Delsarte–Yudin bounds for 26 particles on the sphere S³ with the Riesz repulsion 1/√r

N = 26 classical particles lie on the unit sphere in ℝ⁴, and r is the chord between two. The energy E sums 1/√r over all 325 pairs, and E₀ is its minimum.

Bounds are rounded outwards (lower ones down, upper ones up). Gaps come from the printed bounds, and shares of the gap are rounded so that they add up.

With t = x·y = 1 − r²/2, a pair has f(t) = 1/(2 − 2t)^(1/4). The zonal polynomials of S³ are P₁ = t, P₂ = (4t² − 1)/3, P₃ = 2t³ − t, P₄ = (16t⁴ − 12t² + 1)/5, P₅ = (16t⁵ − 16t³ + 3t)/3, P₆ = (64t⁶ − 80t⁴ + 24t² − 1)/7, … By the addition theorem, each structure factor S_k = 1 + (1/13) Σ_pairs P_k(t) is a sum of squares. For h = Σ c_k P_k,
E = 338 c₀ − 13 h(1) + Σ_pairs (f − h) + 13 Σ_(k≥1) c_k S_k,
so E₀ ≥ 338 c₀ − 13 h(1) if h ≤ f and c₁, c₂, … ≥ 0.

Where should h touch f? The uniform moments are ⟨t^j⟩ = 0, 1/4, 0, 1/8, 0, 5/64, … If S₁ to S_m vanished, a particle's 25 partners would have Σ t^j = 26⟨t^j⟩ − 1 = −1, 11/2, −1, 9/4, −1, 33/32, … up to j = m. Rule m, the Gauss or Radau quadrature for these sums, puts w partners at each root t of a polynomial. As f's derivatives are nonnegative, its Hermite interpolant there is an h ≤ f. Each has c_k ≥ 0, and proves E₀ ≥ 13 Σ w f. The last column is the rule's own 1 + Σ w P_(m+1)(t), which no real configuration can make negative. All entries are calculated from the unrounded t and w.
m | polynomial | t (w) | f(t) | lower bound | S_(m+1)
1 | 25t + 1 | −1/25 (25) | 0.8327 | 270.6 | −7.3
2 | (t + 1)(16t − 3) | −1 (4.79), 3/16 (20.21) | 0.7071, 0.8857 | 276.73 | −7.3
3 | 14t² + 2t − 3 | −0.540 (11.66), 0.397 (13.34) | 0.7549, 0.9542 | 279.904 | −3.0
4 | (t + 1)(18t² − 2t − 3) | −1 (1.53), −0.356 (12.68), 0.468 (10.8) | 0.7071, 0.7792, 0.9844 | 280.603 | −1.9
5 | 12t³ + 6t² − 4t − 1 | −0.789 (4.23), −0.211 (11.32), 1/2 (9.45) | 0.7271, 0.8015, 1.000 | 280.8016 | 1.2
At m = 6, the rule has a root outside (−1, 1). Rule 5 has S₇ = 4.3, S₈ = 0.32, S₉ = −1.2, S₁₀ = 1.4, S₁₁ = 0.96.

For an explicit h of degree 5, round the nodes to −0.8, −0.8, −0.2, −0.2, 0.5, 0.5 (doubled where h is tangent). Calculated unrounded and shown to 6 decimals, f's divided differences are
order 0: 0.72598, 0.72598, 0.803428, 0.803428, 1, 1
order 1: 0.10083, 0.129081, 0.167381, 0.280817, 0.5
order 2: 0.047085, 0.063832, 0.162051, 0.313119
order 3: 0.027912, 0.075553, 0.215812
order 4: 0.036646, 0.107892
order 5: 0.054804
h = 0.72598 + 0.10083(t + 0.8) + 0.047085(t + 0.8)² + 0.027912(t + 0.8)²(t + 0.2) + 0.036646(t + 0.8)²(t + 0.2)² + 0.054804(t + 0.8)²(t + 0.2)²(t − 0.5)
= 0.840588 + 0.207324t + 0.127067t² + 0.118742t³ + 0.118853t⁴ + 0.054804t⁵
= 0.887211 + 0.283821 P₁ + 0.162155 P₂ + 0.086773 P₃ + 0.037141 P₄ + 0.010276 P₅.
Here f − h = (t + 0.8)²(t + 0.2)²(t − 0.5)² f⁽⁶⁾(ξ)/720 ≥ 0, h(1) = 1.467377 and E₀ ≥ 280.801.

Rule 5 violates S₉ ≥ 0. Linear programs go further, with h ≤ f proved in interval arithmetic.
degree | k > 5 held at S_k ≈ 0 | nearest shells t (w) with w ≥ 0.01, uncertified | lower bound | next S_k ≤ −0.002 (k ≤ 20) | seconds
9 | 9 | −0.384 (5.34), −0.112 (7.1), 0.506 (9.16) | 280.8190 | – | 0.06

The best of 1000 numerical descents has, numerically, 2 kinds of site (24 + 2), with t from −1 to 0.564. Its verified energy gives 280.8190 ≤ E₀ ≤ 280.8847. Random positions average 292.27, so the correlation energy (the amount that the upper bound saves) is 11.39. Relative to the correlation energy, the gap is 90% at degree 1, 36% at 2, 8.6% at 3, 2.5% at 4, 0.73% at 5 and 0.58% at 9.

Of the remaining gap of 0.0657, Σ (f − h) supplies 56.4% (all shares are uncertified, and from unrounded values). Here the trial's pairs are assigned to the relaxed optimum's nearest shell in t:
r | partners, relaxed | partners, trial | share of gap
0.994 | 9.16 | 9.23 | 34.1%
1.491 | 7.10 | 8.31 | 4.0%
1.664 | 5.34 | 3.69 | 0.1%
1.908 | 3.39 | 3.77 | 18.2%
The S_k supply 43.6%. Forbidding P_k at degree 9 adds the last column to the relative gap. A 0 means zero within the solvers' tolerance.
k | c_k | relaxed S_k | trial S_k | share of gap | loss
1 | 0.285 | 0 | 0 | 0% | 350%
2 | 0.163 | 0 | 0.0027 | 8.6% | 78%
3 | 0.0882 | 0 | 0 | 0% | 29%
4 | 0.0382 | 0 | 0.046 | 34.5% | 7.6%
5 | 0.0116 | 0 | 0 | 0% | 1.6%
6 | 0 | 1.6 | 1.9 | 0% | 0
7 | 0 | 3.6 | 2.8 | 0% | 0
8 | 0 | 0.43 | 0.75 | 0% | 0
9 | 0.00133 | 0 | 0.021 | 0.5% | 0.15%

No slack term can exceed the gap, so a ground state has every r ≥ 0.57 (by interval bounds on the last f − h; the trial's least is 0.934) and S₁ ≤ 0.0657/(13c₁) ≤ 0.018, or |Σx| ≤ 0.69.